Bounds from concavity in the mass-imbalanced Hubbard model on the two-leg ladder at n = 1

Spin-½ electrons move on an infinite one-dimensional lattice with sites A and B in each cell. Each cell's bonds, with the far end's cell offset in brackets, are of two types:
  α (legs): A–A(1), B–B(1)
  β (rungs): A–B
Each site has three bonds.

  H = Σ_bonds [−t↑ T↑_ij − t↓ T↓_ij] + Σ_sites (U/2) q_i²,

with T↑_ij = c†_i↑ c_j↑ + h.c., T↓_ij = c†_i↓ c_j↓ + h.c. and q_i = n_i − 1. Here t↑ = 1, t↓ = 0.5 and U = 12. There is n = 1 electron per site, with any magnetization, and e is the ground-state energy per site. What do energy bounds at other values of t↓ prove about w = ⟨∂H/∂t↓⟩ per site, in any ground state at t↓ = 0.5?

Bounds on e and w are rounded outwards (lower ones down, upper ones up). Gaps come from the printed numbers.

Here w = −⟨T↓_ij on α bonds⟩ − 0.5⟨T↓_ij on β bonds⟩, averaged over equivalent terms. The ground state at t↓ = 0.5 is a trial state at any other t↓, so e(t↓) ≤ e(0.5) + (t↓ − 0.5)w. A lower bound at a larger t↓ therefore limits w from below, and one at a smaller t↓ from above.

Lower bounds come from Anderson's argument. In a symmetry-averaged state equivalent terms have equal means, so one cell of H − μ Σ q_i has the same mean as any cluster operator h with the same total coefficient for each type of term. That mean is at least the lowest level of h over all particle numbers. All sites are equivalent. The coefficients are optimized on the sites A0 A1 B1 A2, and then on A0 B0 A1 B1 A2 B2 A3 B3, there with T_ij and S_i·S_j allowed on further pairs (T_ij = Σ_σ (c†_iσ c_jσ + h.c.) and S_i the spin at i), in 17 s a point. Sites are named by position, so B1 is site B of cell 1. Upper bounds are from matrix-product states of bond dimension up to 56. The gap between the two is given relative to the energy that the upper bound gains over uncorrelated sites, filled at random so as to minimize just the on-site terms. These have energy 0.

At t↓ = 0.5, with sites numbered from 1 as listed, the coefficients on four sites, at μ = 0, round to
  h = −(T↓_12 + T↓_24)/2 − 0.5 T↓_23 − 2(T↑_12 + T↑_24)/2 − T↑_23 + 0.98(q_1² + q_4²)/2 + 10.53 q_2² + 0.49 q_3².
With 0, 1, 2, … electrons the lowest levels are about 12.00, 1.18, 0.38, −0.05, −0.459, −0.05, 0.38, 1.18, 12.00. The proved minimum gives e ≥ −0.4595/2 ≥ −0.2298.

At t↓ = 1, the coefficients on four sites round to
  h = −2(T↓_12 + T↓_24)/2 − T↓_23 − 2(T↑_12 + T↑_24)/2 − T↑_23 + 1.17(q_1² + q_4²)/2 + 10.24 q_2² + 0.59 q_3².
The levels are about 12.00, 1.46, 0.13, −0.37, −0.828, −0.37, 0.13, 1.46, 12.00. The proved minimum gives e ≥ −0.8285/2 ≥ −0.4143.

The table's other lower bounds, including all those on 8 sites, come from separate certificates that are not shown. Unless stated otherwise, what follows uses the better lower bound in each row.
t↓ | lower bound, 4 sites | lower bound, 8 sites | upper bound | gap
0 | −0.1225 | −0.1205 | – | –
0.125 | −0.1383 | −0.1248 | – | –
0.25 | −0.1629 | −0.1379 | −0.1352 | 2.0%
0.375 | −0.1938 | −0.1583 | – | –
0.5 | −0.2298 | −0.1836 | −0.1763 | 4.1%
0.75 | −0.3145 | −0.2444 | – | –
1 | −0.4143 | −0.3160 | −0.2998 | 5.4%
1.5 | −0.6518 | −0.4879 | – | –
2 | −0.9293 | −0.6936 | – | –

The chords from t↓ = 0.5 are:
  to 0: w ≤ (−0.1763 + 0.1205)/0.5 ≤ −0.111
  to 0.125: w ≤ (−0.1763 + 0.1248)/0.375 ≤ −0.137
  to 0.25: w ≤ (−0.1763 + 0.1379)/0.25 ≤ −0.153
  to 0.375: w ≤ (−0.1763 + 0.1583)/0.125 ≤ −0.144
  to 0.75: w ≥ (−0.2444 + 0.1763)/0.25 ≥ −0.273
  to 1: w ≥ (−0.3160 + 0.1763)/0.5 ≥ −0.280
  to 1.5: w ≥ (−0.4879 + 0.1763) ≥ −0.312
  to 2: w ≥ (−0.6936 + 0.1763)/1.5 ≥ −0.345
So −0.273 ≤ w ≤ −0.153, from t↓ = 0.75 and 0.25. The trial state has −0.204 (uncertified). With four sites the range is −0.476 to −0.107. The short chord to 0.375 is not the best, and over so small a step the gap 0.0073 amounts to 0.058 in w.

At t↓ = 0.25 the best chords go to 0.375 and 0.125: w ≥ (−0.1583 + 0.1352)/0.125 ≥ −0.185 and w ≤ (−0.1352 + 0.1248)/0.125 ≤ −0.083, against −0.118 in the trial state.
At t↓ = 1 the best chords go to 1.5 and 0.5: w ≥ (−0.4879 + 0.2998)/0.5 ≥ −0.377 and w ≤ (−0.2998 + 0.1836)/0.5 ≤ −0.232, against −0.285 in the trial state.
Thus w falls by at least 0.047 from t↓ = 0.25 to 1. Concavity also fills in the table: e(0.625) is at least the average of −0.1836 and −0.2444, so at least −0.2140, and at most −0.1763 + 0.125 × (−0.153) ≤ −0.1954.